Choosing moments to bound the energy of a C₉H₇ radical with one triangle and one pentagon in the Hubbard model

The molecule is C₉H₇, with the SMILES [CH2]C=CC1=CC2=CC2=C1. Its nine carbons, numbered in that order, have one π orbital each, and the 10 bonds are 1–2–…–9, 4–9 and 6–8. The Hamiltonian is H = −t Σ hᵢⱼ + U Σ nᵢ↑nᵢ↓, where hᵢⱼ = Σσ (c†ᵢσ cⱼσ + h.c.) hops along a bond. Here t = 1 and U = 3, so energies are in units of t.

E₀ is the lowest energy of this finite lattice model with nine π electrons. Which of 11 families of constraints raise a lower bound on it most cheaply?

Bounds are rounded outwards (lower ones down, upper ones up). Unless stated otherwise, gaps and percentages come from the printed numbers.

The Hückel levels are −2.483, −1.714, −1.070, −0.618, 0, 0.867, 1.373, 1.618 and 2.028, so nine free electrons leave an open shell, with one in the orbital at 0, at a total of −11.77. With the interaction, the best determinant found gives E₀ ≤ −5.567, and a Lanczos vector of spin 1/2 over 15,876 determinants gives E₀ ≤ −6.507. Their difference, 0.940, serves as the correlation energy.

A ground state chosen with total Sᶻ = ½ makes the matrix ⟨A†B⟩ positive semidefinite for A, B in any list of operators, and has ⟨A†(Σnᵢ − 9)⟩ = ⟨A†(Sᶻ − ½)⟩ = 0, so the least ⟨H⟩ under these conditions is a lower bound. The first list has 1, cᵢσ, nᵢ, nᵢ↑nᵢ↓, cᵢ↑cᵢ↓, the spins Sᵢ and their adjoints. Averaging over the symmetry (5↔9, 6↔8) leaves 327 unknown moments, and the bound is −11.564. No state has the optimal moments found. They make atom 2 empty, single and double with probabilities p₀ = 0.000, p₁ = 1.000 and p₂ = 0.000, for which Cauchy–Schwarz limits √(⟨h₁₂⟩² + ⟨h₂₃⟩²) to √(8p₁)(√p₀ + √p₂) = 0.00, yet they have √(1.577² + 1.161²) = 1.96.

At atom 4 the equations of motion are
  [c₄↑, H] = −c₃↑ − c₅↑ − c₉↑ + 3n₄↓c₄↑,
  [n₄↓c₄↑, H] = 3n₄↓c₄↑ − (n₄↓c₃↑ − S⁻₄c₃↓ + c†₃↓c₄↑c₄↓) − (n₄↓c₅↑ − S⁻₄c₅↓ + c†₅↓c₄↑c₄↓) − (n₄↓c₉↑ − S⁻₄c₉↓ + c†₉↓c₄↑c₄↓).
They suggest some of these 11 candidates, each taken together with adjoints, spin-rotated images and i ↔ j:
- Hubbard operators: nᵢ↓cᵢ↑ on the 9 atoms
- bond hops: c†ᵢσ cⱼσ′ on the 10 bonds
- bond pairs: cᵢσ cⱼσ′ on the 10 bonds
- spin-dressed electrons: Sᶻᵢcⱼ↑ + S⁻ᵢcⱼ↓ on the 10 bonds
- pair-dressed holes: c†ⱼ↓cᵢ↑cᵢ↓ on the 10 bonds
- spin twists: Sᵢ×Sⱼ on the 10 bonds
- spin-dressed Hubbard operators: Sᶻᵢ(nⱼ↓ − ½)cⱼ↑ + S⁻ᵢ(nⱼ↑ − ½)cⱼ↓ on the 10 bonds
- distant spin dressings: Sᶻᵢcₖ↑ + S⁻ᵢcₖ↓ on the 11 pairs i, k two bonds apart
- distant pair dressings: c†ₖ↓cᵢ↑cᵢ↓ on the 11 pairs i, k two bonds apart
- two-site density matrices: ρ ⪰ 0 on the 10 bonds
- three-site density matrices: ρ ⪰ 0 on the 12 connected triples

Each round tries every candidate left. The table gives the share of the remaining gap that it closes, and in brackets the moments that it adds. Of those that close at least 2% and a third of the round's largest share, the best per added moment is kept. A row ends when its family is kept. We stop after five rounds. Figures for sets whose bounds aren't printed use unrounded values.

candidate | round 1 | round 2 | round 3 | round 4 | round 5
Hubbard operators | 86% (140) | 76% (100)
bond hops | 84% (609) | 73% (583) | 21% (583) | 8% (515) | 5% (515)
bond pairs | 55% (252) | 37% (226) | 3% (226) | 0.2% (201) | 0% (201)
spin-dressed electrons | <0.1% (402) | 37% (362) | 63% (517)
pair-dressed holes | 50% (352) | 18% (326) | 17% (484) | 14% (774) | 15% (1046)
spin twists | 0% (93) | 15% (93) | 1% (93) | 4% (84) | 3% (75)
spin-dressed Hubbard operators | 0.1% (438) | 11% (398) | 28% (517) | 33% (748)
distant spin dressings | <0.1% (444) | 17% (444) | 23% (564) | 41% (936) | 46% (1226)
distant pair dressings | 4% (385) | 9% (385) | 5% (525) | 7% (866) | 8% (1112)
two-site density matrices | 43% (40)
three-site density matrices | 78% (1262) | 62% (1222) | 38% (1182) | 19% (995) | 22% (833)

round | added | moments | largest block | seconds for the kept set | E₀ ≥ | gap/correlation energy
1 | two-site density matrices | 367 | 20 | 0.5 | −9.380 | 306%
2 | Hubbard operators | 467 | 20 | 0.5 | −7.193 | 73%
3 | spin-dressed electrons | 984 | 27 | 2.9 | −6.763 | 27%
4 | spin-dressed Hubbard operators | 1732 | 40 | 7.3 | −6.678 | 18%
5 | distant spin dressings | 2958 | 53 | 25 | −6.600 | 9.9%

The spin-dressed electrons work together with the two-site density matrices: they raise the bound by under 0.001 in round 1, but by 1.070 in round 2. Once the Hubbard operators are in, the gain from bond hops falls from 2.090 to 0.143. Leaving one family out of the final set multiplies its gap by 1.04 (two-site density matrices), 14 (Hubbard operators), 2.9 (spin-dressed electrons), 1.63 (spin-dressed Hubbard operators) and 1.84 (distant spin dressings).

Here are some uncertified moments of the optima found, beside the symmetry-averaged trial state's. Some spin correlations are left out.

moment | round 1 | round 2 | round 5 | trial state
⟨n₁⟩ | 0.990 | 1.004 | 1.000 | 1.000
⟨n₂⟩ | 1.004 | 1.004 | 1.001 | 1.001
⟨n₃⟩ | 0.992 | 1.008 | 0.997 | 0.998
⟨n₄⟩ | 1.008 | 1.023 | 1.012 | 1.015
⟨n₅⟩ | 1.009 | 1.028 | 1.075 | 1.083
⟨n₁↑n₁↓⟩ | 0.071 | 0.076 | 0.087 | 0.088
⟨n₂↑n₂↓⟩ | 0.080 | 0.130 | 0.133 | 0.135
⟨n₃↑n₃↓⟩ | 0.073 | 0.105 | 0.117 | 0.116
⟨n₄↑n₄↓⟩ | 0.070 | 0.154 | 0.166 | 0.172
⟨n₅↑n₅↓⟩ | 0.077 | 0.126 | 0.182 | 0.193
⟨h₁₂⟩ | 1.248 | 1.271 | 1.259 | 1.269
⟨h₂₃⟩ | 1.385 | 1.104 | 1.054 | 1.044
⟨h₃₄⟩ | 1.101 | 0.940 | 0.917 | 0.855
⟨h₄₅⟩ | 1.086 | 1.003 | 1.014 | 1.037
⟨h₅₆⟩ | 1.361 | 1.117 | 1.205 | 1.208
⟨S₁·S₂⟩ | – | – | −0.391 | −0.395
⟨S₂·S₃⟩ | – | – | −0.275 | −0.265
⟨S₃·S₄⟩ | – | – | −0.194 | −0.163
⟨S₄·S₅⟩ | – | – | −0.208 | −0.209

The mean occupations per one-electron orbital, each rounded on its own, are:

level | round 1 | round 2 | round 5 | trial state
−2.483 | 1.989 | 1.956 | 1.927 | 1.922
−1.714 | 1.975 | 1.917 | 1.884 | 1.877
−1.070 | 1.977 | 1.801 | 1.812 | 1.821
−0.618 | 1.888 | 1.618 | 1.819 | 1.850
0.000 | 0.992 | 1.039 | 1.005 | 1.000
0.867 | 0.043 | 0.352 | 0.182 | 0.160
1.373 | 0.106 | 0.140 | 0.136 | 0.139
1.618 | 0.026 | 0.116 | 0.142 | 0.135
2.028 | 0.004 | 0.062 | 0.093 | 0.096

With the multipliers checked in interval arithmetic, the families kept give −6.600 ≤ E₀ ≤ −6.507. For other values of U, here is the bracket with the first list and Hubbard operators, and the share of it that one more family closes.

U | 1 | 2 | 4 | 8 | 16
E₀ ≤ | −9.702 | −7.945 | −5.383 | −3.008 | −1.557
E₀ ≥ | −9.821 | −8.345 | −6.300 | −4.053 | −2.258
bond hops | 11% | 20% | 15% | 10% | 8%
bond pairs | 0% | 0% | 1% | 2% | 3%
spin-dressed electrons | 62% | 64% | 62% | 64% | 69%
pair-dressed holes | 25% | 18% | 10% | 7% | 5%
spin twists | 0% | 0% | 0% | 0% | 0%
spin-dressed Hubbard operators | 16% | 19% | 25% | 45% | 67%
distant spin dressings | 32% | 28% | 19% | 12% | 6%
distant pair dressings | 13% | 6% | 2% | 0.5% | 0.1%
two-site density matrices | 1% | 1% | 3% | 5% | 5%
three-site density matrices | 34% | 40% | 39% | 43% | 50%